Casimir bounds for Fe₆Cu as a 7-site fragment of the face-centred cubic lattice

Site 1 is Cu²⁺ (s = 1/2); sites 2…7 are Fe³⁺ (s = 5/2). H = Σ J Sᵢ·Sⱼ over 10 bonds (model values, cm⁻¹):
J = 60 on 1–2, 1–3, 1–5, 1–6, 2–4, 3–4, 5–7, 6–7
J = 40 on 2–5, 3–6
Bound E₀, the lowest of its 93,312 energies, by splitting H into solvable pieces.

Bounds are rounded outwards (lower ones down, upper ones up). Gaps, the slack and its shares come from the printed numbers.

If H is a sum of pieces, E₀ is at least the sum of their lowest eigenvalues. S(A) sums the spins on the sites A, so S(A)² = Σ s(s+1) + 2Σ Sᵢ·Sⱼ. Two such spins of sizes a and b, coupled to c (written a ⊗ b → c), have S(A)·S(B) = [c(c+1) − a(a+1) − b(b+1)]/2. Images are under the 4 symmetries generated by (2 3)(5 6) and (2 5)(3 6)(4 7).

Minimizing each bond, E₀ ≥ −4×60×(1/2)×(5/2 + 1) − 4×60×(5/2)×(5/2 + 1) − 2×40×(5/2)×(5/2 + 1) = −3220. That would need S₂·S(1,4,5) = −1.75 − 2×8.75 = −19.25, below its minimum −16.25.

A star is a site with some of its neighbours. A linear program shares the couplings among stars:
  40 S₁·S(2,3,5,6) ≥ −40×(1/2)×(10 + 1) = −220
  20 S₂·S(1,4,5) ≥ −20×(5/2)×(11/2 + 1) = −325; likewise S₃·S(1,4,6), S₅·S(1,2,7) and S₆·S(1,3,7)
  40 S₄·S(2,3) ≥ −40×(5/2)×(5 + 1) = −600; likewise S₇·S(5,6)
Pairs in several pieces get their full J: 40 + 20 = 60 on 1–2, 2–4; 2×20 = 40 on 2–5 (and pairs equivalent by symmetry). So E₀ ≥ −220 − 4×325 − 2×600 = −2720. No weights do better: ⟨Sᵢ·Sⱼ⟩ = −1.375 on 1–2, 1–3, 1–5, 1–6; −7.5 on 2–4, 3–4, 5–7, 6–7; −7.375 on 2–5, 3–6 obeys all such inequalities at this energy. But it makes S(1,2,5)² = 18.25 + 2×(−2×1.375 − 7.375) = −2, below its minimum 0.75.

Adding triangles:
  20 S₁·S(2,3,5,6) ≥ −20×(1/2)×(10 + 1) = −110
  20 S(1,2,5)² ≥ 20×(1/2)×(3/2) = 15; likewise S(1,3,6)²
  60 S₄·S(2,3) ≥ −60×(5/2)×(5 + 1) = −900; likewise S₇·S(5,6)
Pairs in several pieces get their full J: 40 + 20 = 60 on 1–2 (and pairs equivalent by symmetry). Subtract the squares' s(s+1) terms, 40×0.75 + 80×8.75 = 730. So E₀ ≥ −110 + 2×15 − 2×900 − 730 = −2610. Bicliques such as S(1,4)·S(2,3) gain nothing.

S(A)², S(B)² and S(A)·S(B) commute, so mixed pieces are solvable too, bonded or not:
  15.6 S₁·S(2…7) + 7.6 S(2…7)² is least at 1/2 ⊗ 1 → 1/2: 15.6×(−1) + 7.6×2 = −0.4
  32 S₁·S(2,3,5,6) + 2.6 S(2,3,5,6)² is least at 1/2 ⊗ 3 → 5/2: 32×(−2) + 2.6×12 = −32.8
  −7.6 S₄·S(1,5,6,7) + 3.2 S(1,5,6,7)² is least at 5/2 ⊗ 2 → 9/2: −7.6×5 + 3.2×6 = −18.8 [2 images]
  −10.2 S₂·S(3,6,7) + 4.9 S(3,6,7)² is least at 5/2 ⊗ 5/2 → 5: −10.2×6.25 + 4.9×8.75 = −20.875 [4 images]
  −7.2 S₄·S(1,5) + 3 S(1,5)² is least at 5/2 ⊗ 3 → 11/2: −7.2×7.5 + 3×12 = −18 [4 images]
  28.6 S₄·S(2,3) − 3.2 S(2,3)² is least at 5/2 ⊗ 5 → 5/2: 28.6×(−15) − 3.2×30 = −525 [2 images]
Pairs in several pieces get their full J: 32 + 15.6 + 6.4 + 6 = 60 on 1–2; 15.6 + 6.4 − 2×7.2 − 7.6 = 0 on 1–4; 15.2 + 6.4 + 5.2 − 6.4 − 2×10.2 = 0 on 2–3; 28.6 + 15.2 + 9.8 + 6.4 = 60 on 2–4; 15.2 + 2×9.8 + 5.2 = 40 on 2–5; 15.2 + 5.2 − 2×10.2 = 0 on 2–6; 15.2 + 9.8 − 7.2 − 7.6 − 10.2 = 0 on 2–7; 15.2 − 2×7.6 = 0 on 4–7 (and pairs equivalent by symmetry). Subtract the squares' s(s+1) terms, 18.4×0.75 + 133.2×8.75 = 1179.3. So E₀ ≥ −0.4 − 32.8 − 2×18.8 − 4×20.875 − 4×18 − 2×525 − 1179.3 = −2455.6.

Any state's mean energy bounds E₀ from above. A collinear state with 4, 5, 6 down frustrates 1–2, 1–3 and gives −4×375 − 2×250 − 2×75 + 2×75 = −2000. In a coupled state Sᵢ acts as gᵢS(A) (projection theorem), with g = 1 at first. Joining A to B adds the energy K times the product S(A)·S(B), where K = Σ J gᵢgⱼ over the bonds between them:
  Align S(2,3) to 5: g = 1/2.
  Align S(5,6) to 5: g = 1/2.
  S(5,6) with S₇, 5 ⊗ 5/2 → 5/2: product (8.75 − 30 − 8.75)/2 = −15, K = 2×60×(1/2) = 60, energy −900; g scales by (30 − 15)/8.75 = 12/7 and −5/7.
  S(2,3) with S₄, 5 ⊗ 5/2 → 5/2: product (8.75 − 30 − 8.75)/2 = −15, K = 2×60×(1/2) = 60, energy −900; g scales by (30 − 15)/8.75 = 12/7 and −5/7.
  S(2,3,4) with S(5,6,7), 5/2 ⊗ 5/2 → 1: product (2 − 8.75 − 8.75)/2 = −7.75, K = 2×40×(6/7)×(6/7) = 2880/49, energy −22320/49; g scales by 1/2 and 1/2.
  S₁ with S(2…7), 1/2 ⊗ 1 → 1/2: product (0.75 − 0.75 − 2)/2 = −1, K = 4×60×(3/7) = 720/7, energy −720/7.
So E₀ ≤ −2×900 − 22320/49 − 720/7 < −2358.3, with S = 1/2.

method | certified E₀ | relative gap to −2388.0
10 bonds | ≥ −3220.0 | 35%
+ 29 stars | ≥ −2720.0 | 14%
+ 2 triangles | ≥ −2610.0 | 9.3%
+ 2 bicliques | ≥ −2610.0 | 9.3%
14 pieces as above | ≥ −2455.6 | 2.8%
best mixed pieces found (<0.1 s) | ≥ −2455.0 | 2.8%
SDP, ⟨O†O⟩ ≥ 0 for O linear in the spins (8 moments, <0.1 s) | ≥ −2867.6 | 20%
SDP, O quadratic (71 moments, <0.1 s) | ≥ −2403.5 | 0.65%
collinear | ≤ −2000.0 | 16%
coupled | ≤ −2358.3 | 1.2%
diagonalization (blocks ≤ 1190, 2 s) | −2388.1 to −2388.0 | 0

Uncertified ⟨Sᵢ·Sⱼ⟩, averaged over images, in the ground state (coupled state in brackets): −0.40 (−0.43) on 1–2, −7.41 (−7.50) on 2–4, −6.44 (−5.69) on 2–5. The last split's slack, −2388 + 2455.6 = 67.6, divides among its pieces by how far their means in that state (from unrounded correlations) exceed their minima:
piece | mean | minimum | share with images
−10.2 S₂·S(3,6,7) + 4.9 S(3,6,7)² | −15.3 | −20.875 | 33%
−7.2 S₄·S(1,5) + 3 S(1,5)² | −14.1 | −18 | 23%
28.6 S₄·S(2,3) − 3.2 S(2,3)² | −518.5 | −525 | 19%
32 S₁·S(2,3,5,6) + 2.6 S(2,3,5,6)² | −20.4 | −32.8 | 18%
−7.6 S₄·S(1,5,6,7) + 3.2 S(1,5,6,7)² | −16.8 | −18.8 | 6%
15.6 S₁·S(2…7) + 7.6 S(2…7)² | −0.4 | −0.4 | 0%
Rounding makes the shares total 99%.

Diagonalization finds S = 1/2 for the ground state. It puts other total spins, led by 3/2, above −2344.4, so at least 43.6 cm⁻¹ higher.